Proving Temple's hypothesis for ¹A₁, ³T₂ and ¹T₂ in LiH₄⁵⁺ (centred tetrahedron, R = 1 bohr)

Two electrons move in the continuum around fixed nuclei: H(1), H(2), H(3) and H(4) form a regular tetrahedron, at a distance R from Li at its centre, where R = 1. In atomic units Ĥ = h₁ + h₂ + 1/r₁₂, with h = −∇²/2 − 3/r_Li − 1/r_H(1) − 1/r_H(2) − 1/r_H(3) − 1/r_H(4). Energies omit the nuclear repulsion, 4·3/1 + 6·1/1.633 ≈ 15.674. The point group is Td, with Li at (0, 0, 0) and H(1) at (0.58, 0.58, 0.58) and the others placed by symmetry. In each of the sectors ¹A₁ (totally symmetric), ³T₂ (transforming like z) and ¹T₂, the levels are E₀ ≤ E₁ ≤ …, with each multiplet counted once. How much repulsion must a bound on E₁ keep for Temple's inequality to bound E₀?

Bounds are rounded outwards (lower ones and ρ down, upper ones up). Gaps and widths come from the printed numbers, and the gaps are rounded up.

For a normalized ψ of K symmetrized correlated Gaussians, λ = ⟨Ĥ⟩ is an upper bound and r = (Ĥ − λ)ψ is the residual. If λ < ρ ≤ E₁, then (Ĥ − E₀)(Ĥ − ρ) ≥ 0, which gives Temple's E₀ ≥ λ − ‖r‖²/(ρ − λ). Even with half its kinetic energy, h is certified to stay above −13.7. So with T the electrons' kinetic energy and any s > 0, Ĥ + c ≥ (T + s)/2 for c = 27.4 + s/2. Dividing the product by Ĥ + c discounts the residual's short wavelengths, and gives the weighted bound E₀ ≥ λ − μ(ρ + c)/(ρ − λ) for a certified μ ≥ 2⟨r|(T + s)⁻¹|r⟩. Both norms are rounded up far enough to cover the rounding of λ.

The states of h below −1.85 are counted by the eigenvalues above 1 of its Birman–Schwinger kernel. Expanding that in 1425 Sturmians, with a bound on the rest, shows that eigenvalue number 15 is at most 0.925, so there are only 14: 3×a₁ + 3×t₂ + e. Gaussian orbitals |i⟩ approximate those, and 3×a₁ + 3×t₂ + e more, marked °, allow for correlation. Bounds on their residuals prove h ≥ Σ eᵢ|i⟩⟨i| − 1.85(1 − P), where P projects on all 28. These are the main ones used below, with their radius about the centre of charge, their mean inverse distance from each kind of centre (which shows where they sit) and their e:

orbital | √⟨r²⟩ | ⟨1/r_Li⟩ | ⟨1/r_H(1)⟩ | e
1a₁ | 0.558 | 3.04 | 1.00 | −8.481
1t₂ | 1.16 | 1.09 | 0.93 | −4.415
2a₁ | 1.43 | 1.27 | 0.80 | −3.872
2t₂ | 1.71 | 0.71 | 0.70 | −2.632
3t₂ | 2.4 | 0.59 | 0.51 | −2.172
3a₁ | 2.8 | 0.61 | 0.46 | −2.008
4a₁° | 1.7 | 0.81 | 0.76 | −1.259
4t₂° | 1.7 | 0.94 | 0.78 | −1.173
5a₁° | 2.4 | 0.79 | 0.87 | −0.830
6t₂° | 1.1 | 1.46 | 1.16 | 1.247
6a₁° | 1.0 | 3.94 | 0.97 | 3.353

Without repulsion a configuration has its bare energy, the sum of its e. A state with an electron outside P is only known to lie above −8.481 − 1.85 = −10.331, a ceiling on every bound from these orbitals. Bazley's projection restores part of the repulsion: by Cauchy–Schwarz, 1/r₁₂ is at least the operator that is (Q r₁₂ Q)⁻¹ on a set Q of configurations and 0 elsewhere, so that replacement lowers every level. A bound is set either by an eigenvalue of the matrix inside Q or by something left outside. Q starts from the lowest two configurations. Each later step adds the lowest one outside if that holds the bound down, and otherwise the one that gains most at that step. The first few give a certificate: with their bare energies D on a diagonal and a rounded matrix M ≥ Q r₁₂ Q, completing squares in D + M⁻¹ − x leaves as many negative ones as there are eigenvalues below x. That is done with the exact M⁻¹ and shown rounded, without terms under 0.0005, and rounding M and x can leave it a little below the table's row for the same configurations. The conclusions use each table's last row, and not these short certificates. Each table also shows how far below λ the two bounds on E₀ fall with that ρ, rounded up.

¹A₁ has 6·7/2 (a₁⊗a₁) + 6·7/2 (t₂⊗t₂) + 2·3/2 (e⊗e) = 45 configurations. With K = 64 (94 s), λ = −15.1879567, ‖r‖² = 0.656, s = 5, c = 29.9 and μ = 1.83×10⁻⁵.

added to Q | its bare energy | ρ set by | ρ | ρ − λ | Temple gap | weighted gap
nothing |  | 1a₁ 2a₁ | −12.353 | 2.8349567 | 0.232 | 0.0001133
(1a₁)² | −8.481 − 8.481 = −16.962 | 1a₁ 2a₁ | −12.353 | 2.8349567 | 0.232 | 0.0001133
1a₁ 2a₁ | −8.481 − 3.872 = −12.353 | Q's matrix | −11.565 | 3.6229567 | 0.182 | 0.0000927
1a₁ 3a₁ | −8.481 − 2.008 = −10.489 | Q's matrix | −11.532 | 3.6559567 | 0.180 | 0.0000920
1a₁ 5a₁° | −8.481 − 0.830 = −9.311 | Q's matrix | −11.503 | 3.6849567 | 0.179 | 0.0000914
1a₁ 6a₁° | −8.481 + 3.353 = −5.128 | Q's matrix | −11.466 | 3.7219567 | 0.177 | 0.0000907
(1t₂)² | −4.415 − 4.415 = −8.830 | Q's matrix | −11.445 | 3.7429567 | 0.176 | 0.0000903
all 45 |  | Q's matrix | −11.386 | 3.8019567 | 0.173 | 0.0000892

Dropping the repulsion already gives ρ > λ. For the first three, with x = −11.533:

rows of M | rows of M⁻¹, to four decimals | diagonal of D + M⁻¹ − x
0.710  −0.249  −0.077 | 1.5228  0.2984  0.0890 | −3.9062
−0.249  1.388  −0.394 | 0.2984  0.8108  0.1297 | −0.0092
−0.077  −0.394  2.640 | 0.0890  0.1297  0.4007 | 1.4447

The quadratic form is about −3.906(v₁ − 0.076v₂ − 0.023v₃)² + 1.447(v₃ + 0.094v₂)² + 0.0007v₂². Outside Q nothing is below the ceiling at −10.331, so E₁ ≥ −11.533, against the table's −11.532.

³T₂ has 6·6 (a₁⊗t₂) + 6·5/2 (t₂⊗t₂) + 6·2 (t₂⊗e) = 63 configurations. With K = 128 (120 s), λ = −12.007284, ‖r‖² = 0.350, s = 5, c = 29.9 and μ = 1.60×10⁻⁵.

added to Q | its bare energy | ρ set by | ρ | ρ − λ | Temple gap | weighted gap
nothing |  | 1a₁ 2t₂ | −11.113 | 0.894284 | 0.392 | 0.000337
1a₁ 1t₂ | −8.481 − 4.415 = −12.896 | 1a₁ 2t₂ | −11.113 | 0.894284 | 0.392 | 0.000337
1a₁ 2t₂ | −8.481 − 2.632 = −11.113 | 1a₁ 3t₂ | −10.653 | 1.354284 | 0.259 | 0.000228
1a₁ 3t₂ | −8.481 − 2.172 = −10.653 | Q's matrix | −10.521 | 1.486284 | 0.236 | 0.000209
1a₁ 4t₂° | −8.481 − 1.173 = −9.654 | Q's matrix | −10.490 | 1.517284 | 0.231 | 0.000205
1t₂ 6t₂° | −4.415 + 1.247 = −3.168 | Q's matrix | −10.488 | 1.519284 | 0.231 | 0.000205
1t₂ 3t₂ | −4.415 − 2.172 = −6.587 | Q's matrix | −10.486 | 1.521284 | 0.231 | 0.000205
all 63 |  | Q's matrix | −10.476 | 1.531284 | 0.229 | 0.000203

Dropping the repulsion already gives ρ > λ. For the first three, with x = −10.522:

rows of M | rows of M⁻¹, to four decimals | diagonal of D + M⁻¹ − x
1.268  −0.012  −0.287 | 0.8114  0.0088  0.1000 | −1.5626
−0.012  1.689  −0.052 | 0.0088  0.5926  0.0143 | 0.0016
−0.287  −0.052  2.334 | 0.1000  0.0143  0.4411 | 0.3101

The quadratic form is about −1.563(v₁ − 0.006v₂ − 0.064v₃)² + 0.316(v₃ + 0.047v₂)² + 0.0009v₂². Outside Q nothing is below the ceiling at −10.331, so E₁ ≥ −10.522, against the table's −10.521.

¹T₂ has 6·6 (a₁⊗t₂) + 6·7/2 (t₂⊗t₂) + 6·2 (t₂⊗e) = 69 configurations. With K = 128 (120 s), λ = −11.831722, ‖r‖² = 0.324, s = 5, c = 29.9 and μ = 2.53×10⁻⁵.

added to Q | its bare energy | ρ set by | ρ | ρ − λ | Temple gap | weighted gap
nothing |  | 1a₁ 2t₂ | −11.113 | 0.718722 | 0.451 | 0.000662
1a₁ 1t₂ | −8.481 − 4.415 = −12.896 | 1a₁ 2t₂ | −11.113 | 0.718722 | 0.451 | 0.000662
1a₁ 2t₂ | −8.481 − 2.632 = −11.113 | 1a₁ 3t₂ | −10.653 | 1.178722 | 0.275 | 0.000414
1a₁ 3t₂ | −8.481 − 2.172 = −10.653 | Q's matrix | −10.518 | 1.313722 | 0.247 | 0.000374
1a₁ 4t₂° | −8.481 − 1.173 = −9.654 | Q's matrix | −10.485 | 1.346722 | 0.241 | 0.000365
(1t₂)² | −4.415 − 4.415 = −8.830 | Q's matrix | −10.477 | 1.354722 | 0.240 | 0.000363
1t₂ 4a₁° | −4.415 − 1.259 = −5.674 | Q's matrix | −10.475 | 1.356722 | 0.239 | 0.000363
all 69 |  | Q's matrix | −10.469 | 1.362722 | 0.238 | 0.000361

Dropping the repulsion already gives ρ > λ. For the first three, with x = −10.519:

rows of M | rows of M⁻¹, to four decimals | diagonal of D + M⁻¹ − x
1.115  −0.028  −0.343 | 0.9404  0.0206  0.1400 | −1.4366
−0.028  1.680  −0.059 | 0.0206  0.5962  0.0183 | 0.0022
−0.343  −0.059  2.313 | 0.1400  0.0183  0.4536 | 0.3196

The quadratic form is about −1.437(v₁ − 0.014v₂ − 0.097v₃)² + 0.333(v₃ + 0.061v₂)² + 0.0013v₂². Outside Q nothing is below the ceiling at −10.331, so E₁ ≥ −10.519, against the table's −10.518.

Below, E₀ is enclosed by λ and the smallest gap. Separate Ritz calculations bound E₁ from above. The width of E₀'s enclosure is given relative to the ionization energy (the ion's ground energy, from a separate trial function, less this level's upper bound: −8.480 + 15.187 = 6.707 for ¹A₁, −8.480 + 12.007 = 3.527 for ³T₂, −8.480 + 11.831 = 3.351 for ¹T₂).

sector | leading configurations of E₀ → E₁ (uncertified) | E₀ | width | E₁ | E₁ − E₀
¹A₁ | (1a₁)² (97%) → 1a₁ 2a₁ (93%) | [−15.1880459, −15.1879567] | 0.0013% | [−11.386, −11.330] | [3.801, 3.859]
³T₂ | 1a₁ 1t₂ (99%) → 1a₁ 2t₂ (98%) | [−12.007487, −12.007284] | 0.0058% | [−10.476, −10.447] | [1.531, 1.561]
¹T₂ | 1a₁ 1t₂ (97%) → 1a₁ 2t₂ (97%) | [−11.832083, −11.831722] | 0.011% | [−10.469, −10.434] | [1.362, 1.399]

The second Ritz value of ψ's Gaussians, −11.268 in ¹A₁, −10.166 in ³T₂ and −10.246 in ¹T₂, is above E₁ and would be a false ρ. The lowest triplet is ³T₂, as the same methods give ³A₁ ≥ −11.590, ³E ≥ −10.359 and at least −10.331 in every other sector.